Relaxation rate of a birth–death process with pairwise autocatalysis

A count n = 0, 1, 2, … rises by one at rate b(n) = 3 + 6n + 0.25n(n − 1) (inflow + division + pairwise autocatalysis) and falls by one at rate d(n) = 2n(n − 1) + 16n/(n + 5) (pairwise competition + Michaelis–Menten removal). Bound the generator's gap Δ, with no cut-off on n.

Bounds are rounded outwards (lower ones down, upper ones up), and the constant B in Hardy's inequality is rounded up. Percentages come from the printed bounds.

For any observable f, the differences f(n+1) − f(n) decay under a tridiagonal matrix whose row n is −d(n), a(n) = b(n) + d(n+1), −b(n+1). Constants drop out, so its lowest level is Δ. A positive trial vector with successive ratios v(n) gives Chen's Barta-type bound Δ ≥ inf κ(n), κ = a(n) − d(n)/v(n−1) − b(n+1)v(n).
With v = 1, κ = (7n³ + 65n² + 78n − 200)/[2(n + 5)(n + 6)], and runs −10/3, −25/42, 17/7, 101/18, 80/9, 269/22, …. Its least value is at n = 0, and gives no bound.

From π(n+1)/π(n) = b(n)/d(n+1), the equilibrium π runs 0.1668, 0.1876, 0.1970, 0.1696, 0.1227, 0.0767, 0.0424, 0.0211, 0.0096, 0.0041, …, with median 2. Hardy's inequality gives Δ ≥ 1/(4B), where B is the largest product of a tail's probability and the resistance Σ1/(πb) between it and the median. From the unrounded π, the largest on each side are 0.167 × 2.59 for n ≤ 0 and 0.279 × 0.590 for n ≥ 4. So Δ ≥ 1/(4 × 0.433) ≥ 0.577.

To force κ ≥ x, take p(n) = b(n+1)v(n) from the pivots p(n) = a(n) − x − b(n)d(n)/p(n−1):
n | b | d | a | p at x = 2.57, rounded down | at 2.58, up
0 | 3 | 0 | 17/3 | 3.096 | 3.087
1 | 9 | 8/3 | 123/7 | 7.249 | 7.217
2 | 15.5 | 60/7 | 33.5 | 12.6 | 12.52
3 | 22.5 | 18 | 965/18 | 18.89 | 18.69
4 | 30 | 280/9 | 78 | 26.02 | 25.49
5 | 38 | 48 | 1174/11 | 34.05 | 32.59
6 | 46.5 | 756/11 | 839/6 | 43.4 | 39.2
7 | 55.5 | 280/3 | 4611/26 | 55.42 | 42.63
8 | 65 | 1584/13 | 1535/7 | 73.8 | 30.93
9 | 75 | 1080/7 | 797/3 | 106.3 | −111
10 | 85.5 | 572/3 | 316.5 | – | –
As p(9) ≥ b(10), continue with v = 1. Then κ(10 + j) − 2.57 ≥ (350j³ + 13493j² + 165933j + 642320)/[100(j + 15)(j + 16)] ≥ 0, so Δ ≥ 2.57. The pivot −111 shows that a finite block has a level at or below 2.58, so Δ ≤ 2.58.

The same two tests, with x optimized:
pivots kept | tail v | Δ ≥ | Δ ≤ | width over the best upper bound | seconds
2 | 1 | none | 3.91 | – | 0.1
4 | 1 | 1.65 | 2.93 | 50% | 0.1
6 | 1 | 2.46 | 2.663 | 7.9% | 0.1
9 | 1 | 2.5707 | 2.5813 | 0.41% | 0.1
11 | 1 | 2.57398 | 2.57525 | 0.049% | 0.1
13 | 1 | 2.57429 | 2.57442 | 0.0050% | 0.1
15 | 1 | 2.57431 | 2.57433 | <0.001% | 0.1

So 2.57431 ≤ Δ ≤ 2.57433, a width of under 0.001% of the upper bound. Hardy reaches 22% of that bound. The test function n has ⟨b⟩/Var n ≈ 20.0/3.88, about 2.00 times that bound (uncertified).